Three lower bounds compared for a linear rotor in an axial field

(a) A linear rotor has H = L² + V with V = cos θ − cos²θ, in units of its rotational constant. E₀ is its lowest energy with L_z = 2. Bound E₀ by a solvable potential, by a factorization and by Temple's inequality.
(b) As in (a), with V = 4 cos θ − cos²θ.

Bounds are rounded outwards (lower ones down, upper ones up), and energy variances are rounded up. Gaps, percentages and ratios of misses come from the rounded numbers as printed.

(a) Writing ψ = f(θ) sin²θ e^(2iϕ) turns H into −∇² + V on f, where ∇²f = f″ + 5f′ cot θ, with weight sin⁵θ, and V gains the constant 6. With c = cos θ ∈ [−1, 1] and the constant 6 included, V = −c² + c + 6.

Without V, level n is n(n + 5). Since
  V − 4 = −c² + c + 2 = (c + 1)(2 − c) ≥ 0
min–max gives E₀ ≥ 4.

For real W(θ), integrating ‖f′ + Wf‖² by parts gives H = A†A + U, with A = d/dθ + W and U = V + div W − W², where div W = W′ + 5W cot θ. As A†A ≥ 0, E₀ ≥ inf U, and a number lies under U if the difference can be written with no negative term. With W = ac sin θ, U = a²c⁴ + (−a² + 7a − 1)c² + c + 6 − a, and inf U is largest near a = 0.335. For W = (c/3) sin θ,
  div W = 7c²/3 − 1/3 and W² = c²/9 − c⁴/9
  U = c⁴/9 + 11c²/9 + c + 17/3
  U − 49/9 = c⁴/9 + 11c²/9 + c + 2/9 = (9/8)(c + 4/9)² + c⁴/9 + 7c²/72 ≥ 0
so E₀ ≥ 49/9 > 5.4444.

Let E₁ be the next level in this sector. Without V, level n is n(n + 5). Since
  V − 4 = −c² + c + 2 = (c + 1)(2 − c) ≥ 0
min–max gives E₁ ≥ 6 + 4 = 10. If E₁ ≥ ρ, then (H − E₀)(H − ρ) ≥ 0, so a state of mean energy η < ρ and variance σ² gives Temple's bounds η − σ²/(ρ − η) ≤ E₀ ≤ η.

For f = 1 − c/6, (H − 6)f = c³/6 − 7c²/6. Averaging over the normalized measure, ⟨cⁿ⁺²⟩/⟨cⁿ⟩ = (n + 1)/(n + 7) and odd moments vanish, so ⟨c²⟩ = 1/7, ⟨c⁴⟩ = 1/21 and ⟨c⁶⟩ = 5/231. Then
  ‖f‖² = ⟨c²/36 − c/3 + 1⟩ = 1/252 + 1 = 253/252
  (f, (H − 6)f) = ⟨−c⁴/36 + 13c³/36 − 7c²/6⟩ = −1/756 − 1/6 = −127/756
  ‖(H − 6)f‖² = ⟨c⁶/36 − 7c⁵/18 + 49c⁴/36⟩ = 5/8316 + 7/108 = 136/2079
so η = 6 + (−127/756)/(253/252) = 4427/759 and σ² = (136/2079)/(253/252) − (127/759)² < 0.0372. Thus E₀ ≥ 4427/759 − 0.0372/(10 − 4427/759) > 5.8237.

So 5.8237 ≤ E₀ ≤ 5.8327, a gap of 0.11% of the height above the bottom of the well (7.83). Numerically (uncertified) E₀ ≈ 5.82993. On the same scale the lower bounds 4.0000, 5.4444 and 5.8237 miss it by 23%, 4.9% and 0.080%, and the upper by 0.035%. Here Temple's inequality comes 0.38553/0.00623 ≈ 62 times closer than the factorization.

(b) With c = cos θ ∈ [−1, 1] and the constant 6 included, V = −c² + 4c + 6.

Without V, level n is n(n + 5). Since
  V − 1 = −c² + 4c + 5 = (c + 1)(5 − c) ≥ 0
min–max gives E₀ ≥ 1.

With W = a sin θ, U = (a² − 1)c² + (6a + 4)c + 6 − a², and inf U is largest near a = −0.667. For W = −(2/3) sin θ,
  div W = −4c and W² = 4/9 − 4c²/9
  U = 50/9 − 5c²/9
  U − 5 = 5/9 − 5c²/9 = (5/9)(1 − c²) ≥ 0
so E₀ ≥ 5.

Without V, level n is n(n + 5). Since
  V − 1 = −c² + 4c + 5 = (c + 1)(5 − c) ≥ 0
min–max gives E₁ ≥ 6 + 1 = 7.

For f = 1 − 7c/10 + 3c²/10, (H − 5)f = −3c⁴/10 + 19c³/10 + 7c²/10 − 9c/10 + 2/5. Averaging over the normalized measure, ⟨cⁿ⁺²⟩/⟨cⁿ⟩ = (n + 1)/(n + 7) and odd moments vanish, so ⟨c²⟩ = 1/7, ⟨c⁴⟩ = 1/21, ⟨c⁶⟩ = 5/231 and ⟨c⁸⟩ = 5/429. Then
  ‖f‖² = ⟨9c⁴/100 − 21c³/50 + 109c²/100 − 7c/5 + 1⟩ = 3/700 + 109/700 + 1 = 29/25
  (f, (H − 5)f) = ⟨−9c⁶/100 + 39c⁵/50 − 71c⁴/50 + 57c³/50 + 29c²/20 − 59c/50 + 2/5⟩ = −3/1540 − 71/1050 + 29/140 + 2/5 = 887/1650
  ‖(H − 5)f‖² = ⟨9c⁸/100 − 57c⁷/50 + 319c⁶/100 + 16c⁵/5 − 317c⁴/100 + 13c³/50 + 137c²/100 − 18c/25 + 4/25⟩ = 3/2860 + 29/420 − 317/2100 + 137/700 + 4/25 = 4127/15015
so η = 5 + (887/1650)/(29/25) = 10457/1914 and σ² = (4127/15015)/(29/25) − (887/1914)² < 0.0222. Thus E₀ ≥ 10457/1914 − 0.0222/(7 − 10457/1914) > 5.4489.

So 5.4489 ≤ E₀ ≤ 5.4635, a gap of 0.14% of the height above the bottom of the well (10.5). Numerically (uncertified) E₀ ≈ 5.46245. On the same scale the lower bounds 1.0000, 5.0000 and 5.4489 miss it by 42%, 4.4% and 0.13%, and the upper by 0.010%. Here Temple's inequality comes 0.46245/0.01355 ≈ 34 times closer than the factorization.